Raising a lower bound a few operators at a time: 7 electrons in 6 orbitals of CCl at 1.85 Å, with one electron removed

CCl, with its nuclei 1.85 Å apart along z. We keep 7 electrons in 6 atom-centred combinations of ROHF/cc-pVDZ orbitals of the doublet, and freeze the other 16. They are 1 = s(C), 2 = sp(C→Cl), 3 = sp(Cl→C), 4 = px(Cl), 5 = px(C), 6 = py(C).

Let a_p and b_p remove an up and a down electron from orbital p, and E_pq = a_p†a_q + b_p†b_q. Then H = Σ h_pq E_pq + ½ Σ (pq|rs) (E_pq E_rs − δ_qr E_ps) is defined by these rounded integrals, with h_pq = h_qp and (pq|rs) = (qp|rs) = (rs|pq). Any others are set to zero. That can drop small repulsion integrals. With that and the rounding, this H is only a model of the active space. Energies are in millihartree.
h11 = −3015, h22 = −3104, h33 = −2959, h44 = −2577, h55 = −2822, h66 = −2808, h12 = −268, h13 = −100, h23 = −337, h45 = −76
(11|11) = 611, (11|22) = 559, (11|33) = 287, (11|44) = 235, (11|55) = 562, (11|66) = 556, (22|22) = 713, (22|33) = 398, (22|44) = 299, (22|55) = 573, (22|66) = 564, (33|33) = 646, (33|44) = 504, (33|55) = 317, (33|66) = 327, (44|44) = 533, (44|55) = 260, (44|66) = 269, (55|55) = 598, (55|66) = 529, (66|66) = 581
(12|12) = 81, (13|13) = 5, (15|15) = 110, (16|16) = 108, (23|23) = 15, (24|24) = 2, (25|25) = 44, (26|26) = 39, (34|34) = 44, (35|35) = 3, (36|36) = 2, (45|45) = 3, (46|46) = 2, (56|56) = 29
(11|12) = −39, (11|13) = 23, (11|23) = −11, (11|45) = −5, (22|12) = 63, (22|13) = 13, (22|23) = 17, (22|45) = 5, (33|12) = 57, (33|13) = −21, (33|23) = 32, (33|45) = 9, (44|12) = 39, (44|13) = −20, (44|23) = 9, (55|12) = 22, (55|13) = 13, (66|12) = 19, (66|13) = 12, (66|45) = −2
(12|13) = −11, (12|23) = 17, (12|45) = 6, (14|15) = −4, (14|34) = −3, (15|24) = 6, (15|25) = 30, (15|34) = 10, (15|35) = 3, (16|26) = 25, (23|45) = 4, (24|25) = 4, (24|34) = 2, (24|35) = 2, (25|34) = 10, (26|36) = −2, (34|35) = 6

Here we take one electron away, and keep the same orbitals and geometry.

E₀ is the lowest energy of this finite-basis H for N↑ = 4 up and N↓ = 2 down electrons. Write u_p = a_p†a_p and d_p = b_p†b_p for the occupations. ⟨H⟩ is linear in the moments, the expectation values of normal-ordered products, which make up the reduced density matrices (RDMs). As H is real, we can take the state to be real, so that a product and its adjoint have the same moment. Minimizing ⟨H⟩ over all values of the moments that meet a chosen set of necessary conditions is a semidefinite program, and gives a lower bound (the variational 2-RDM method, or bootstrap).

The N-representability conditions that we impose are:
- Sum rules: ⟨(N↑ − 4)X⟩ = ⟨(N↓ − 2)X⟩ = 0, where X is 1, a_p†a_q or b_p†b_q.
- Box bounds: a product of occupations has a moment between 0 and 1, and any other moment is within ±0.5.
- ⟨A†A⟩ ≥ 0 for each single operator A that is a product of one or two creators or annihilators.
- The square O†O has ⟨O†O⟩ ≥ 0 for every real combination O of the operators in a chosen basis, so that their moment matrix ⟨A†B⟩ is positive semidefinite. It has a block for each way of changing N↑ and N↓: a†a (with b†b and 1), a†b, b†a, aa, ba, bb, a†a†, a†b†, b†b†, a, b, a† and b†. Complete blocks give the P (pair), Q (hole pair) and G (particle–hole) conditions.

This H is small enough to diagonalize, so we do that first. To make a trial state, we take the main kets of the exact lowest state, and optimize and round their amplitudes. This trial state, which we don't normalize, gives an upper bound. In its kets, pq creates the singlet pair a_p†b_q† + a_q†b_p†, pp creates a_p†b_p†, and a lone p creates a_p†.
ψ = 50|11 33 4 5⟩ + 35|11 23 4 5⟩ + 16|11 22 4 5⟩ − 8|33 66 4 5⟩ + 6|12 33 4 5⟩ − 6|13 22 4 5⟩ − 6|23 66 4 5⟩ − 5|22 33 4 5⟩ − 3|22 66 4 5⟩ − 2|11 45 2 3⟩
Its energy is U ≈ −12095.794, and its correlation energy, counted from the determinant of its most occupied natural orbitals, is 35. The orbitals hold 1.91, 0.60, 1.43, 1.00, 1.00 and 0.05 electrons, each rounded separately. By the gap we mean U minus the lower bound, and by a gain or loss a rise or fall of the lower bound. We also solve with complete blocks beforehand, and use that bound and E₀ to judge our progress and decide when to stop.

We start with the operators that come nearest to annihilating ψ, those whose ⟨A†A⟩ in ψ is under 0.5 times its average over all states with this number and spin:
Block a†a: all but the constant, u1, a2†a1, a2†a3, a2†a4, a2†a5, a3†a1, a3†a2, u3, a3†a4, a3†a5, u4, u5, a6†a1, a6†a2, a6†a3, a6†a4, a6†a5, d1, b2†b1, d2, b2†b3, b3†b1, b3†b2, d3, b4†b1, b4†b2, b4†b3, b5†b1, b5†b2, b5†b3, b6†b1, b6†b2 and b6†b3
Block a†b: all but a2†b1, a2†b2, a2†b3, a3†b1, a3†b3, a6†b1, a6†b2 and a6†b3
Block b†a: b1†a1, b1†a2, b1†a3, b1†a4, b1†a5, b1†a6, b2†a6, b3†a2, b3†a6, b4†a6, b5†a6, b6†a6
Block aa: a6a1, a3a2, a6a2, a6a3, a6a4, a6a5
Block ba: all but b1a1, b2a1, b3a1, b1a2, b3a2, b1a3, b2a3, b3a3, b1a4, b2a4, b3a4, b1a5, b2a5 and b3a5
Block bb: all but b2b1 and b3b1
Block a†a†: all but a2†a6† and a3†a6†
Block a†b†: all but a2†b2†, a2†b3†, a2†b4†, a2†b5†, a2†b6†, a3†b2†, a3†b4†, a3†b5†, a3†b6†, a6†b2†, a6†b3†, a6†b4†, a6†b5† and a6†b6†
Block b†b†: b1†b2†, b1†b3†, b1†b4†, b1†b5†, b1†b6†, b2†b3†
Block a: a2, a6
Block b: b4, b5, b6
Block a†: a1†, a4†, a5†
Block b†: b1†, b3†
The bound is then −13665.

At each step we look for single operators or small groups that would rule out the current minimizer, and shortlist them, mainly by cheap estimates that use ψ. We try each candidate by solving again, and keep the one that raises the bound most per operator. Those that we show or work through are picked afterwards: the winner, and a sample that favours large gains and violations. Choices are made before rounding, and ties or very near ties are broken arbitrarily. Gains, losses and computed bounds follow from the rounded gaps, so a very small gain or loss shows as zero. Moments, matrix entries, weights and other diagnostics are each rounded from unrounded values, so they can disagree in the last digits, or show as zero when small. Numbers are computed in floating point unless they are called proved. Proved bounds are rounded outwards, and the windows between them come from the printed numbers, as do percentages. By the minimizer we mean the optimal moments, taken near their analytic centre if they aren't unique.

In tables, O combines the new operators, and perhaps some already in the basis, so that its square has a negative average at the minimizer.

Steps 1 to 9, showing only what we keep:
step | gap | add | O | ⟨O†O⟩ | in ψ | gain
1 | 1569 | a2†a3 | a2†a3 + 0.8 a1†a3 − 0.6 u2 | −1.2 | 0.22 | 260
2 | 1309 | d1 | d1 − 0.8 b1†b3 − 0.7 a2†a3 | −1.0 | 0.77 | 165
3 | 1144 | b1a1 | b6a6 + 0.7 b1a1 | −0.53 | 0.27 | 149
4 | 995 | b3†b2 | b3†b2 + 0.9 a2†a3 − 0.7 u2 | −1.3 | 0.56 | 113
5 | 882 | u3 | d1 − 0.8 u3 − 0.8 b3†b2 | −0.31 | 0.24 | 93
6 | 789 | u5, d2, b2†b3 | a2†a3 + b2†b3 − 0.8 d2 − 0.5 u5 | −2.1 | 0.79 | 250
7 | 539 | u4 | u4 − 0.8 d2 − 0.7 a2†a3 − 0.7 b3†b2 + 0.5 d4 | −0.62 | 0.24 | 133
8 | 406 | a2†a5 | a2†a5 + 0.8 b2†b5 + 0.7 b3†b4 | −1.2 | 0.68 | 78
9 | 328 | a3†a2 | a3†a2 + b1†b2 − 0.6 u3 | −1.1 | 0.06 | 49

The dual solution is a certificate: it writes ⟨H⟩ as the bound plus nonnegative terms, such as weighted squares. A term's slack is its value in ψ, so the slacks add up to the gap and show where the bound, or ψ, falls short. In a tight certificate, an operator's square can therefore have a large weight only if the operator nearly annihilates ψ. A certificate's split into squares isn't unique, so squares that we quote in different places can come from different splits.

Step 10. The gap is 278.9. We try 29 candidates, and show 8.
Slack in each block or other part of the certificate, leaving out any that rounds to zero: box bounds 182, single operators 1, a†a 39, a†b 2, ba 49, bb 1, a†a† 1, a†b† 4.
Terms with most slack, taking at most one from each block: the square of b2a2 + 0.83 b6a6 + 0.77 b1a1 + 0.57 b5a5 + … with weight 121 has 46; 88(0.5 + ⟨a3†b4†b3a4⟩) has 43; 50(0.5 + ⟨a1†b2†b6a6⟩) has 24.
(a) The minimizer has ⟨a3†b5†b1a4⟩ = −0.5 (0.00 in ψ; coefficient 20 in ⟨H⟩, counting every term with this moment), ⟨a1†b1†b2a3⟩ = 0.5 (0.03 in ψ; coefficient −22 in ⟨H⟩), ⟨d1⟩ = 0.58 (0.96 in ψ), ⟨d2⟩ = 0.29, ⟨d5⟩ = 0.15, ⟨u1d2⟩ = 0.27, ⟨u3d1⟩ = 0.45, ⟨u4d5⟩ = 0.14 and ⟨a1†b5†b2a4⟩ = −0.01. For O = a3†b1 + 0.8 a1†b2 − 0.8 a4†b5,
⟨O†O⟩ = [⟨d1⟩ − ⟨u3d1⟩] + 0.64[⟨d2⟩ − ⟨u1d2⟩] + 0.64[⟨d5⟩ − ⟨u4d5⟩] − 1.6⟨a1†b1†b2a3⟩ + 1.6⟨a3†b5†b1a4⟩ + 1.28⟨a1†b5†b2a4⟩ = 0.13 + 0.01 + 0.01 − 0.80 − 0.80 − 0.01 = −1.46, against 0.23 in ψ.
Adding a3†b1 would constrain ⟨a1†b1†b2a3⟩, ⟨a3†b5†b1a4⟩, ⟨a3†b4†b1a4⟩ and ⟨a3†b5†b1a5⟩, whose box-bound terms have slack 10 + 10 + 3 + 3 = 26. It gains 26.7.
(b) The minimizer has ⟨a1†b2†b6a6⟩ = −0.5 (−0.02 in ψ; coefficient 50 in ⟨H⟩) and ⟨u6d6⟩ = 0.07. For O = b6a6 + 0.8 b2a1,
⟨O†O⟩ = ⟨u6d6⟩ + 0.64⟨u1d2⟩ + 1.6⟨a1†b2†b6a6⟩ = 0.07 + 0.17 − 0.80 = −0.56, against 0.18 in ψ.
Adding b2a1 would constrain ⟨a1†b2†b6a6⟩, whose box-bound term has slack 24. It gains 22.1.
(c) The minimizer has ⟨a3†b4†b3a4⟩ = −0.5 (−0.01 in ψ; coefficient 88 in ⟨H⟩) and ⟨a3†b4†b3a5⟩ = −0.5 (0.00 in ψ; coefficient 12 in ⟨H⟩). For A = a3†b4†, B = a4†b3† and C = a5†b3†,
⟨A†A⟩ = 1 − ⟨u3⟩ − ⟨d4⟩ + ⟨u3d4⟩ = 0.16
⟨A†B⟩ = ⟨a3†b4†b3a4⟩ = −0.5, ⟨B†B⟩ = 1 − ⟨u4⟩ − ⟨d3⟩ + ⟨u4d3⟩ = 0.04
⟨A†C⟩ = ⟨a3†b4†b3a5⟩ = −0.5, ⟨B†C⟩ = −⟨a4†a5⟩ + ⟨d3a4†a5⟩ = −0.07, ⟨C†C⟩ = 1 − ⟨u5⟩ − ⟨d3⟩ + ⟨u5d3⟩ = 0.22
So O = A + 0.9B + 0.7C has ⟨O†O⟩ = −1.4, against 0.26 in ψ.
Adding a3†b4† would constrain ⟨a3†b4†b3a4⟩, ⟨a3†b4†b3a5⟩ and ⟨a3†b4†b1a4⟩, whose box-bound terms have slack 43 + 6 + 3 = 52. It gains 47.3.
Gains from other candidates: a2†a1 → 20.3; a3†a4 → 43.2; a3†b3 → 45.6; a6†b1 → 25.6; b1a2 → 23.7.
We keep a3†b4†, which puts a pair into sp(Cl→C) and px(Cl).

Step 11. The gap is 231.6. We try 29 candidates, and show 13.
(a) The minimizer has ⟨a2†b1†b6a6⟩ = −0.5 (−0.02 in ψ; coefficient 50 in ⟨H⟩), ⟨d1⟩ = 0.58 (0.96 in ψ), ⟨d6⟩ = 0.08, ⟨u2d6⟩ = 0.04 and ⟨u6d1⟩ = 0.29. For O = a2†b6 − 0.8 a6†b1,
⟨O†O⟩ = [⟨d6⟩ − ⟨u2d6⟩] + 0.64[⟨d1⟩ − ⟨u6d1⟩] + 1.6⟨a2†b1†b6a6⟩ = 0.04 + 0.19 − 0.80 = −0.57, against 0.61 in ψ.
Adding a6†b1 would constrain ⟨a2†b1†b6a6⟩, whose box-bound term has slack 24. It gains 26.3.
(b) The minimizer has ⟨u2d1⟩ = 0.15 and ⟨u6d6⟩ = 0.06. For O = b6a6 + 0.9 b1a2,
⟨O†O⟩ = ⟨u6d6⟩ + 0.81⟨u2d1⟩ + 1.8⟨a2†b1†b6a6⟩ = 0.06 + 0.12 − 0.90 = −0.72, against 0.23 in ψ.
Adding b1a2 would constrain ⟨a2†b1†b6a6⟩, whose box-bound term has slack 24. It gains 23.7.
(c) The minimizer has ⟨a3†b5†b1a4⟩ = −0.5 (0.00 in ψ; coefficient 20 in ⟨H⟩), ⟨a3†b5†b1a5⟩ = −0.5 (0.00 in ψ; coefficient 6 in ⟨H⟩), ⟨u3⟩ = 0.67, ⟨u3u4⟩ = 0.55, ⟨u3u5⟩ = 0.36, ⟨d1d5⟩ = 0.03 and ⟨u3a4†a5⟩ = 0.13. For O = a4†a3 + 0.9 b5†b1 + 0.8 a5†a3,
⟨O†O⟩ = [⟨u3⟩ − ⟨u3u4⟩] + 0.81[⟨d1⟩ − ⟨d1d5⟩] + 0.64[⟨u3⟩ − ⟨u3u5⟩] + 1.8⟨a3†b5†b1a4⟩ − 1.6⟨u3a4†a5⟩ + 1.44⟨a3†b5†b1a5⟩ = 0.12 + 0.45 + 0.20 − 0.90 − 0.21 − 0.72 = −1.06, against 0.78 in ψ.
Adding b5†b1 would constrain ⟨a3†b5†b1a4⟩, ⟨b1†b3†b5b4⟩, ⟨a2†b5†b1a4⟩, ⟨b1†b2†b5b4⟩ and ⟨a3†b5†b1a5⟩, whose box-bound terms have slack 10 + 10 + 6 + 6 + 3 = 35. It gains 32.8.
Gains from other candidates: a2†a4 → 14.8; a2†a4, a3†a4 and a3†a5 → 44.1; a6†a1 → 27.6; b3†b1 → 19.7; b4†b3 → 11.7; a2†b1 → 28.1; a6†b2 → 26.4; b3b1 → 10.8; a2†b3† → 10.4; a3†b5† → 19.3.
We keep b5†b1, which moves an electron from s(C) to px(C). The new certificate has b5†b1 in the square of a1†a5 + 0.89 b1†b5 + 0.47 b2†b5 + 0.39 b3†b4 + 0.31 b5†b1 + …, with weight 82, and its cross terms with b5†b1 supply all of the coefficient −20 of ⟨b1†b3†b5b4⟩ in ⟨H⟩.

Step 12. The gap is 198.8. We try 29 candidates, and show 11.
Terms with most slack: the square of b2a2 + 0.79 b6a6 + 0.72 b1a1 + 0.51 b5a5 + … with weight 130 has 44; 50(0.5 + ⟨a1†b2†b6a6⟩) has 24.
The off-diagonal moments that lower the minimizer's energy most, relative to ψ, are ⟨b1†b2⟩ = 0.20 (0.09 in ψ; coefficient −536 in ⟨H⟩), ⟨b1†b3⟩ = 0.12 (−0.05 in ψ; coefficient −200 in ⟨H⟩), ⟨a4†a5⟩ = 0.19 (0.00 in ψ; coefficient −152 in ⟨H⟩) and ⟨a1†b1†b2a2⟩ = −0.22 (−0.05 in ψ; coefficient 162 in ⟨H⟩).
The minimizer has ⟨a2†b5†b2a4⟩ = −0.5 (0.00 in ψ; coefficient 8 in ⟨H⟩), ⟨a3†b5†b3a4⟩ = −0.5 (0.00 in ψ; coefficient 12 in ⟨H⟩), ⟨u2⟩ = 0.36, ⟨u3⟩ = 0.67, ⟨u4⟩ = 0.83, ⟨u2d2⟩ = 0.09, ⟨u3d3⟩ = 0.35, ⟨u4d5⟩ = 0.12 and ⟨a2†b3†b2a3⟩ = 0.22. For O = b2†a2 + 0.9 b3†a3 − 0.9 b5†a4,
⟨O†O⟩ = [⟨u2⟩ − ⟨u2d2⟩] + 0.81[⟨u3⟩ − ⟨u3d3⟩] + 0.81[⟨u4⟩ − ⟨u4d5⟩] − 1.8⟨a2†b3†b2a3⟩ + 1.8⟨a2†b5†b2a4⟩ + 1.62⟨a3†b5†b3a4⟩ = 0.27 + 0.26 + 0.58 − 0.40 − 0.90 − 0.81 = −1.00, against 0.83 in ψ.
Adding b2†a2, b3†a3 and b5†a4 would constrain ⟨a3†b5†b3a4⟩, ⟨a2†b5†b2a4⟩ and ⟨a2†b5†b3a4⟩, whose box-bound terms have slack 6 + 4 + 2 = 12. They gain 13.8, and separately they gain 0.5, 0.1 and 1.2.
Other candidates:
add | O | ⟨O†O⟩ | in ψ | gain
a6†a1 | b2†b6 + 0.7 a6†a1 | −0.47 | 0.47 | 26.8
a6†a2 | b3†b6 − 0.9 a6†a2 | −0.79 | 0.26 | 24.5
b3†b1 | a1†a2 − 0.8 b3†b1 | −0.56 | 0.15 | 20.1
a2†b2 | a4†b5 − 0.8 a2†b2 | −0.67 | 0.15 | 12.1
a6†b1 | a2†b6 − 0.7 a6†b1 | −0.50 | 0.47 | 25.5
a6†b2 | a3†b6 + 0.9 a6†b2 | −0.80 | 0.25 | 25.7
b2a1 | b6a6 + 0.8 b2a1 | −0.56 | 0.18 | 22.5
b1a2 | b6a6 + 0.9 b1a2 | −0.71 | 0.23 | 23.8
b3a2, b2a3, b3a3 | b6a6 + 0.7 b3a3 − 0.5 b3a2 − 0.5 b2a3 | −1.6 | 0.05 | 38.0
a6†b6† | a6†b6† + 0.9 a1†b2† + 0.8 a3†b3† | −1.2 | 1.0 | 38.2
We keep a6†b6†, which puts a pair into py(C). The new certificate has a6†b6† in the square of a1†b1† + 0.77 a6†b6† + 0.58 a1†b2† + 0.58 a2†b1† + …, with weight 56, and its cross terms with a6†b6† supply all of the coefficient 50 of ⟨a1†b2†b6a6⟩ in ⟨H⟩.

Step 13. The gap is 160.6. We try 30 candidates, and show 14.
Slack by part: box bounds 45, single operators 1, a†a 44, a†b 2, ba 38, bb 1, a†a† 1, a†b† 29.
(a) The minimizer has ⟨a1†b1†b3a2⟩ = 0.5 (0.03 in ψ; coefficient −22 in ⟨H⟩), ⟨d1⟩ = 0.55 (0.96 in ψ), ⟨u2⟩ = 0.37, ⟨u1u2⟩ = 0.28 and ⟨d1d3⟩ = 0.27. For O = a1†a2 − 0.8 b3†b1,
⟨O†O⟩ = [⟨u2⟩ − ⟨u1u2⟩] + 0.64[⟨d1⟩ − ⟨d1d3⟩] − 1.6⟨a1†b1†b3a2⟩ = 0.09 + 0.18 − 0.80 = −0.53, against 0.15 in ψ.
Adding b3†b1 gains 20.1.
(b) The minimizer has ⟨d3⟩ = 0.55, ⟨u1d3⟩ = 0.50 and ⟨u2d1⟩ = 0.15. For O = a1†b3 + 0.7 a2†b1,
⟨O†O⟩ = [⟨d3⟩ − ⟨u1d3⟩] + 0.49[⟨d1⟩ − ⟨u2d1⟩] − 1.4⟨a1†b1†b3a2⟩ = 0.05 + 0.20 − 0.70 = −0.45, against 0.31 in ψ.
Adding a2†b1 gains 23.3.
(c) The minimizer has ⟨a2†b5†b2a4⟩ = −0.5 (0.00 in ψ; coefficient 8 in ⟨H⟩), ⟨d2⟩ = 0.30, ⟨d5⟩ = 0.15, ⟨u2d2⟩ = 0.10 and ⟨u4d5⟩ = 0.15. For O = a4†b5 − 0.8 a2†b2,
⟨O†O⟩ = [⟨d5⟩ − ⟨u4d5⟩] + 0.64[⟨d2⟩ − ⟨u2d2⟩] + 1.6⟨a2†b5†b2a4⟩ = 0.00 + 0.13 − 0.80 = −0.67, against 0.15 in ψ.
Adding a2†b2 gains 18.2.
Gains from other candidates: a2†a1 → 22.3; a2†a4 → 10.0; a6†a2 → 11.1; b2†b1 → 17.1; a3†b1 → 12.3; a6†b1 → 6.9; b2†a1 → 9.3; b2†a2, b3†a3 and b5†a4 → 13.4; b3†a1 → 7.7; b2a1 → 4.4; a3†b5† → 9.8.
We keep a2†b1, which moves an electron from s(C) to sp(C→Cl) and flips its spin. The new certificate has a2†b1 in the square of a1†b2 − 0.56 a2†b1 − 0.54 a1†b1 − 0.2 a1†b3 + …, with weight 101, and its cross terms with a2†b1 supply all of the coefficient −22 of ⟨a1†b1†b3a2⟩ in ⟨H⟩.

Step 14. The gap is 137.3. We try 30 candidates, and show 10.
(a) The minimizer has ⟨a2†b4†b3a4⟩ = −0.5 (0.02 in ψ; coefficient 4 in ⟨H⟩) and ⟨a2†b4†b2a4⟩ = −0.5 (0.01 in ψ; coefficient 4 in ⟨H⟩). For A = b3†a2, B = b2†a2, C = b4†a4 and D = b5†a4,
⟨A†A⟩ = ⟨u2⟩ − ⟨u2d3⟩ = 0.11
⟨A†B⟩ = −⟨u2b2†b3⟩ = −0.11, ⟨B†B⟩ = ⟨u2⟩ − ⟨u2d2⟩ = 0.26
⟨A†C⟩ = −⟨a2†b4†b3a4⟩ = 0.5, ⟨B†C⟩ = −⟨a2†b4†b2a4⟩ = 0.5, ⟨C†C⟩ = ⟨u4⟩ − ⟨u4d4⟩ = 0.60
⟨A†D⟩ = −⟨a2†b5†b3a4⟩ = 0.5, ⟨B†D⟩ = −⟨a2†b5†b2a4⟩ = 0.5, ⟨C†D⟩ = −⟨u4b4†b5⟩ = −0.17, ⟨D†D⟩ = ⟨u4⟩ − ⟨u4d5⟩ = 0.67
So O = A + 0.9B − 0.8C − 0.7D has ⟨O†O⟩ = −2.2, against 1.2 in ψ.
Adding b2†a2, b4†a4 and b5†a4 gains 9.1, and separately they gain 1.1, 1.1 and 1.7.
(b) The minimizer has ⟨a1†b1†b2a3⟩ = 0.5 (0.03 in ψ; coefficient −22 in ⟨H⟩), ⟨d1⟩ = 0.54 (0.96 in ψ), ⟨d2⟩ = 0.28, ⟨u1d2⟩ = 0.22 and ⟨u3d1⟩ = 0.44. For O = a1†b2 + a3†b1,
⟨O†O⟩ = [⟨d2⟩ − ⟨u1d2⟩] + [⟨d1⟩ − ⟨u3d1⟩] − 2⟨a1†b1†b2a3⟩ = 0.06 + 0.10 − 1.00 = −0.84, against 0.22 in ψ.
Adding a3†b1 gains 19.3.
Gains from other candidates: u1 → 18.4; a2†a1 → 7.9; a2†a4 → 9.5; b2†b1 → 15.3; a2†b2 → 19.0; a2†b2, a2†b3 and a3†b3 → 45.4; a3†b2† → 16.5; a3†b5† → 9.4.
We keep a3†b1, which moves an electron from s(C) to sp(Cl→C) and flips its spin. The operator a3†b1 + 0.6 a2†b1 puts an electron into the bonding combination of sp(Cl→C) and sp(C→Cl), φ3 + 0.6φ2 (where φ_p is orbital p), which already holds 0.99 up electrons. So its square averages to only 0.0090 in ψ, against 0.27 for a3†b1 alone. The new certificate has a3†b1 in the square of a3†b1 + 0.63 a2†b1 + 0.41 a1†b1 + 0.06 a1†b2 + …, with weight 169, and its cross terms with a3†b1 supply all of the coefficient −22 of ⟨a1†b1†b2a3⟩ in ⟨H⟩.

If a square averages to −v at the minimizer, forcing it up to zero should raise the bound by about kv²/2, where k is its stiffness. A new operator often gains more than that, since it allows other squares too. One extra solve gives the stiffness of every square: 1/k = gᵀ(∇²Φ)⁻¹g, where g is the gradient of that average with respect to the independent moments, and Φ = −μ Σ log det is the interior-point solver's barrier, summed over the blocks and scalar inequalities, at the central path's point with μ = gap/200. These estimates can be a poor guide, so we leave them out at steps where box bounds account for much of the gap.

Step 15. The gap is 118.0. We try 30 candidates, and show 9.
(a) The minimizer has ⟨a3†b5†b3a4⟩ = −0.5 (0.00 in ψ; coefficient 12 in ⟨H⟩), ⟨u4d3⟩ = 0.48 (0.72 in ψ), ⟨u3⟩ = 0.67, ⟨u4⟩ = 0.83, ⟨d3⟩ = 0.58, ⟨d5⟩ = 0.15 and ⟨u3d5⟩ = 0.11. For O = a4†b3† + 0.8 a3†b5†,
⟨O†O⟩ = [1 − ⟨u4⟩ − ⟨d3⟩ + ⟨u4d3⟩] + 0.64[1 − ⟨u3⟩ − ⟨d5⟩ + ⟨u3d5⟩] + 1.6⟨a3†b5†b3a4⟩ = 0.07 + 0.19 − 0.80 = −0.54, against 0.18 in ψ.
Adding a3†b5† would give the enlarged matrix the lowest eigenvalue −0.57, whose eigenvector's square has stiffness 130, which suggests a gain of 21. It gains 9.2.
(b) The minimizer has ⟨u3d3⟩ = 0.34 and ⟨u4d5⟩ = 0.14. For O = a4†b5 − 0.8 a3†b3,
⟨O†O⟩ = [⟨d5⟩ − ⟨u4d5⟩] + 0.64[⟨d3⟩ − ⟨u3d3⟩] + 1.6⟨a3†b5†b3a4⟩ = 0.01 + 0.15 − 0.80 = −0.64, against 0.15 in ψ.
Adding a3†b3 would give eigenvalue −0.62 and stiffness 130, so we expect 25. It gains 11.6.
(c) The minimizer has ⟨a2†b5†b2a4⟩ = −0.5 (0.00 in ψ; coefficient 8 in ⟨H⟩), ⟨d2⟩ = 0.28 and ⟨u2d2⟩ = 0.07. For O = a4†b5 − 0.8 a2†b2,
⟨O†O⟩ = [⟨d5⟩ − ⟨u4d5⟩] + 0.64[⟨d2⟩ − ⟨u2d2⟩] + 1.6⟨a2†b5†b2a4⟩ = 0.01 + 0.13 − 0.80 = −0.66, against 0.15 in ψ.
Adding a2†b2 would give eigenvalue −0.71 and stiffness 75, so we expect 19. It gains 19.7.
Gains from other candidates: a2†a4 → 9.4; a3†a4 → 6.2; a3†a5 → 12.4; b2†b1 → 6.4; a2†b2, a2†b3 and a3†b3 → 44.1; b2†a2, b3†a3 and b5†a4 → 11.6.
We keep a2†b2, which flips the spin in sp(C→Cl). The operator a2†b2 + 1.6 a3†b2 puts an electron into the bonding combination of sp(C→Cl) and sp(Cl→C), φ2 + 1.6φ3, which already holds 0.99 up electrons. So its square averages to only 0.019 in ψ, against 0.23 for a2†b2 alone. The new certificate has a2†b2 in the square of a2†b2 + 0.98 a3†b2 − 0.83 a5†b5 + 0.71 a1†b1 + …, with weight 39, and its cross terms with a2†b2 supply 65 of the coefficient 88 of ⟨a2†b5†b2a5⟩ in ⟨H⟩.

Step 16. The gap is 98.3. We try 29 candidates, and show 9.
(a) The minimizer has ⟨a3†b5†b3a4⟩ = −0.5 (0.00 in ψ; coefficient 12 in ⟨H⟩), ⟨u4⟩ = 0.84, ⟨d5⟩ = 0.12, ⟨u3u4⟩ = 0.55 and ⟨d3d5⟩ = 0.06. For O = b3†b5 + 0.8 a3†a4,
⟨O†O⟩ = [⟨d5⟩ − ⟨d3d5⟩] + 0.64[⟨u4⟩ − ⟨u3u4⟩] + 1.6⟨a3†b5†b3a4⟩ = 0.06 + 0.19 − 0.80 = −0.55, against 0.18 in ψ.
Adding a3†a4 would give eigenvalue −0.35 and stiffness 320, so we expect 20. It gains 5.8.
(b) The minimizer has ⟨d3⟩ = 0.58, ⟨u3d3⟩ = 0.34 and ⟨u4d5⟩ = 0.11. For O = a4†b5 − 0.8 a3†b3,
⟨O†O⟩ = [⟨d5⟩ − ⟨u4d5⟩] + 0.64[⟨d3⟩ − ⟨u3d3⟩] + 1.6⟨a3†b5†b3a4⟩ = 0.01 + 0.15 − 0.80 = −0.64, against 0.15 in ψ.
Adding a3†b3 would give eigenvalue −0.65 and stiffness 150, so we expect 32. It gains 13.8.
(c) The minimizer has ⟨u4d3⟩ = 0.47 (0.72 in ψ), ⟨u3⟩ = 0.67 and ⟨u3d5⟩ = 0.09. For O = a4†b3† + 0.8 a3†b5†,
⟨O†O⟩ = [1 − ⟨u4⟩ − ⟨d3⟩ + ⟨u4d3⟩] + 0.64[1 − ⟨u3⟩ − ⟨d5⟩ + ⟨u3d5⟩] + 1.6⟨a3†b5†b3a4⟩ = 0.05 + 0.19 − 0.80 = −0.56, against 0.18 in ψ.
Adding a3†b5† would give eigenvalue −0.56 and stiffness 150, so we expect 24. It gains 8.9.
Gains from other candidates: the constant → 9.2; a6†a2 → 5.4; b5†b3 → 8.5; b3a4 → 6.8; a2†a6† and a3†a6† → 1.4; a3†b2† → 8.2.
We keep a3†b3, which flips the spin in sp(Cl→C). The operator a3†b3 − 1.6 a3†b2 takes an electron from the antibonding combination of sp(Cl→C) and sp(C→Cl), φ3 − 1.6φ2, which holds only 0.02 down electrons. So its square averages to only 0.039 in ψ, against 0.23 for a3†b3 alone. The new certificate has a3†b3 in the square of a3†b3 − 0.95 a3†b2 + 0.61 a2†b2 + 0.54 a3†b1 + …, with weight 64, and its cross terms with a3†b3 supply −123 of the coefficient −674 of ⟨b2†b3⟩ in ⟨H⟩.

Step 17. The gap is 84.5. We try 28 candidates, and show 6.
Slack by part: box bounds 9, single operators 1, a†a 20, a†b 19, ba 7, bb 1, a†a† 1, a†b† 27.
Terms with most slack: the square of a1†b2† + 0.75 a6†b6† + 0.75 a2†b1† + 0.45 a1†b1† + … with weight 45 has 22; the square of a1†b2 − 0.41 a2†b1 + 0.28 a2†b2 − 0.19 a1†b1 + … with weight 154 has 15.
Off the diagonal, the energy is lowered most by ⟨b1†b3⟩ = 0.15 (−0.05 in ψ; coefficient −200 in ⟨H⟩), ⟨b1†b2⟩ = 0.15 (0.09 in ψ; coefficient −536 in ⟨H⟩) and ⟨a4†a5⟩ = 0.16 (0.00 in ψ; coefficient −152 in ⟨H⟩).
add | lowest eigenvector of the enlarged matrix | eigenvalue −v | eigenvector's square in ψ | k | kv²/2 | gain
u1 | 0.6 u1 − 0.4 b1†b2 − 0.3 b3†b2 − 0.3 a1†a2 + … | −0.073 | 0.053 | 1700 | 4.5 | 8.6
a6†a2 | 0.7 a6†a2 − 0.7 b3†b6 + 0.3 b1†b6 − 0.06 b2†b6 + … | −0.48 | 0.14 | 54 | 6.2 | 5.2
a2†b3 | 0.6 a2†b3 − 0.5 a4†b5 − 0.5 a4†b4 − 0.2 a2†b2 + … | −0.61 | 0.063 | 57 | 11 | 10.6
a6†b1 | 0.6 a3†b6 − 0.5 a2†b6 + 0.5 a6†b1 − 0.3 a1†b6 | −0.16 | 0.19 | 390 | 5.0 | 4.9
a2†b2† | 0.6 a1†b1† + 0.4 a2†b1† + 0.4 a2†b2† + 0.3 a1†b2† + … | −0.071 | 0.052 | 3500 | 8.8 | 9.6
a3†b2† | 0.6 a3†b2† − 0.6 a6†b6† − 0.3 a1†b1† − 0.3 a2†b1† + … | −0.33 | 0.35 | 76 | 4.1 | 6.1
We keep a2†b3, which moves an electron from sp(Cl→C) to sp(C→Cl) and flips its spin. The operator a2†b3 + 1.6 a3†b3 puts an electron into the bonding combination of sp(C→Cl) and sp(Cl→C), φ2 + 1.6φ3, which already holds 0.99 up electrons. So its square averages to only 0.0093 in ψ, against 0.47 for a2†b3 alone. The new certificate has a2†b3 in the square of a2†b3 + 0.83 a3†b3 − 0.66 a3†b2 − 0.65 a2†b2 + …, with weight 98, and its cross terms with a2†b3 supply −127 of the coefficient −674 of ⟨b2†b3⟩ in ⟨H⟩.

Step 18. The gap is 73.9. We try 30 candidates, and show 8.
add | eigenvector | −v | in ψ | k | kv²/2 | gain
a2†a1 | 0.6 b1†b2 − 0.3 u2 + 0.3 b3†b2 + 0.3 a2†a1 + … | −0.049 | 0.037 | 2200 | 2.6 | 4.9
a6†a2 | 0.7 a6†a2 − 0.7 b3†b6 + 0.3 b1†b6 − 0.06 b2†b6 + … | −0.49 | 0.14 | 61 | 7.3 | 5.9
d3 | 0.5 d3 − 0.4 b3†b2 − 0.3 u6 − 0.3 b1†b2 + … | −0.020 | 0.032 | 3700 | 0.7 | 5.7
a6†b2 | 0.7 a3†b6 + 0.7 a6†b2 − 0.2 a1†b6 + 0.07 a2†b6 | −0.45 | 0.13 | 56 | 5.7 | 3.6
b2†a1, b3†a1 | 0.5 b1†a2 − 0.5 b2†a1 − 0.5 b3†a1 − 0.4 b1†a3 + … | −0.078 | 0.0088 | 1200 | 3.7 | 4.6
b1a2 | 0.8 b6a6 + 0.6 b1a2 − 0.2 b2a2 − 0.04 b5a5 + … | −0.16 | 0.10 | 440 | 5.6 | 5.0
a2†b2† | 0.6 a1†b1† + 0.4 a2†b2† + 0.4 a2†b1† − 0.3 a3†b3† + … | −0.081 | 0.060 | 3400 | 11 | 10.4
a3†b2† | 0.6 a3†b2† − 0.6 a6†b6† − 0.3 a1†b1† − 0.3 a2†b1† + … | −0.33 | 0.32 | 90 | 4.9 | 5.2
We keep a2†b2†, which puts a pair into sp(C→Cl).

Steps 19 to 26, showing only what we keep:
step | gap | add | O | ⟨O†O⟩ | in ψ | gain
19 | 63.5 | b1a3 | b6a6 − 0.5 b1a3 | −0.14 | 0.19 | 8.0
20 | 55.5 | 1 | b1†b2 + b3†b2 + 0.6 u6 + 0.5 b2†b3 + 0.4 a1†a2 − 1.1 | −0.034 | 0.14 | 6.3
21 | 49.2 | b3†b1 | a1†a2 − 0.7 d1 + 0.6 u4 − 0.6 b3†b1 − 0.5 u6 + 0.5 d4 | −0.037 | 0.11 | 5.2
22 | 44.0 | b2†b1 | a1†a2 + 0.7 b2†b1 + 0.7 b3†b1 − 0.4 a1†a3 − 0.2 | −0.057 | 0.034 | 6.1
23 | 37.9 | b3a2 | b6a6 − 0.8 b3a2 | −0.62 | 0.19 | 3.7
24 | 34.2 | a2†b3† | a2†b1† + 0.9 a2†b2† + 0.9 a2†b3† + 0.8 a1†b2† + 0.4 a6†b6† | −0.077 | 0.17 | 3.0
25 | 31.2 | a6†b2 | a3†b6 + 0.9 a6†b2 | −0.80 | 0.25 | 2.8
26 | 28.39 | a6†b3 | a6†b2 − 0.7 a6†b3 | −0.043 | 0.040 | 1.79

With 28 operators added, the bound is −12122.39 and the gap is 26.60. We stop here to keep the program small.

To judge what completing one block would gain, we can add up kv²/2 over the negative eigenvectors that it would have at the last minimizer:
block | lowest eigenvalue | Σ kv²/2 | gain
a†a | −0.19 | 5.4 | 10.49
a†b | −0.032 | 0.72 | 1.36
b†a | −0.14 | 1.3 | 1.68
aa | −0.0056 | 0.07 | 0.12
ba | −0.16 | 3.3 | 5.79
bb | −0.15 | 0.47 | 1.05
a†a† | −0.021 | 0.42 | 0.95
a†b† | −0.030 | 0.62 | 1.15
b†b† | 0.0072 | 0 | 0.00
Completing every block, which gives all of P, Q and G, would leave a gap of 13.53. Adding the T1 and T2 conditions as well, ⟨O†O + OO†⟩ ≥ 0 for every cubic O, would leave 2.572.

The sum-of-squares certificate for the conditions that we chose, rounded to rational numbers and verified in exact arithmetic, proves E₀ ≥ −12122.40. These are some of its main squares:
weight | operator | slack
473 | u3 − 0.64 d1 − 0.64 d5 − 0.65 + … | 3.4
309 | a1†b1† + 0.3 a2†b1† + 0.26 a3†b1† + 0.25 a2†b2† + … | 1.6
162 | d2 + 0.57 b3†b2 + 0.48 d5 − 1.04 + … | 1.7
128 | a2†b2 − 0.47 a2†b3 − 0.26 a5†b5 + 0.23 a3†b2 + … | 0.03
66 | a6†b2 − 0.59 a6†b3 + 0.55 a2†b6 − 0.22 a1†b6 + … | 1.3
49 | b3†b1 + 0.94 d1 + 0.74 b2†b1 − 1.72 + … | 1.2
To see why u3 and the constant go together, note that u3|11 33 4 5⟩ = |11 33 4 5⟩. So this ket of ψ is annihilated by u3 − 1. Its square averages to 0.28 in ψ, against 0.72 for u3 alone.

With the trial state, we have proved −12122.40 ≤ E₀ ≤ −12095.79, a window of 26.61, or 76% of ψ's correlation energy. Our earlier diagonalization gave E₀ ≈ −12097.65, so the lower bound is off by 24.75 and the upper by 1.86.